Delsarte–Yudin bounds for 12 particles on the sphere S⁴ with the flat-topped repulsion exp(−r³)

N = 12 classical particles lie on the unit sphere in ℝ⁵, and r is the chord between two. The energy E sums exp(−r³) over all 66 pairs, and E₀ is its minimum. Particles may coincide.

Bounds are rounded outwards (lower ones down, upper ones up). Gaps and the slack on the trial come from the printed bounds, and shares of the slack are rounded so that they add up.

Write exp(−r³) as f(t), with t = x·y = 1 − r²/2. The zonal polynomials of S⁴ are P₁ = t, P₂ = (5t² − 1)/4, P₃ = (7t³ − 3t)/4, P₄ = (21t⁴ − 14t² + 1)/8, P₅ = (33t⁵ − 30t³ + 5t)/8, … By the addition theorem, each structure factor S_k = 1 + (1/6) Σ_pairs P_k(t) is a sum of squares. For h = Σ c_k P_k,
E = 72 c₀ − 6 h(1) + Σ_pairs (f − h) + 6 Σ_(k≥1) c_k S_k,
so E₀ ≥ 72 c₀ − 6 h(1) if h ≤ f and c₁, c₂, … ≥ 0. Numerically f = 0.161 + 0.414 P₁ + 0.407 P₂ + 0.170 P₃ − 0.0223 P₄ − 0.0675 P₅ − 0.0399 P₆ + … The negative P₄ term rules out h = f.

Linear programs find h, and interval arithmetic proves h ≤ f. The dual optimum (uncertified) gives a particle w partners at each contact point t, and its first negative S_k shows the least degree worth trying next.
degree | t (w) with w ≥ 0.01 | f(t) | lower bound | next S_k ≤ −0.002 (k ≤ 20) | seconds
1 | −0.091 (11) | 0.04 | 2.62 | S₂ = −1.6 | 0.06
2 | −1 (1.4), 0.04 (9.6) | 0.0003, 0.07 | 4.036 | S₃ = −0.67 | 0.06
3 | −0.755 (2.3), 0.088 (8.7) | 0.001, 0.085 | 4.450 | – | 0.05

The best of 300 descents has, numerically, 2 kinds of site (10 + 2). Its pairs lie at t = −1 (×1), −0.809 (×10), 0 (×45), 0.309 (×10), where f = 0.0003355, 0.001026, 0.05911, 0.1970 (at the unrounded t). Its S_k start 0, 0.021, 0, 2.2, 1.1, 0.46. Its verified energy gives 4.450 ≤ E₀ ≤ 4.641. Relative to the upper bound, the gap is 44% at degree 1, 13% at 2 and 4.1% at 3.

A short certificate is exactly
h = 0.1417 + 0.36 P₁ + 0.334 P₂ + 0.124 P₃,
with h ≤ f proved on 12 subintervals. It has h(1) = 0.9597 against f(1) = 1, so E₀ ≥ 4.444. Its slack on the trial is 0.197. From unrounded values, S₂ supplies 21.3% of that. The table shares out the rest, assigning the trial's pairs to the nearest local minimum of f − h.
t | P₁, P₂, P₃ | f | h | pairs | share of slack
−0.756 | −0.756, 0.464, −0.189 | 0.0014 | 0.0012 | 11 | 6.9%
0.09 | 0.09, −0.24, −0.066 | 0.0858 | 0.0858 | 55 | 71.8%
1 | 1, 1, 1 | 1.0000 | 0.9597 | 0 | 0%

The same h gives E₀ ≥ 0.07085N² − 0.47985N for every N.
N | lower | upper
10 | 2.2865 | 2.3660
11 | 3.294 | 3.474
12 | 4.444 | 4.641
13 | 5.735 | 5.956
14 | 7.168 | 7.481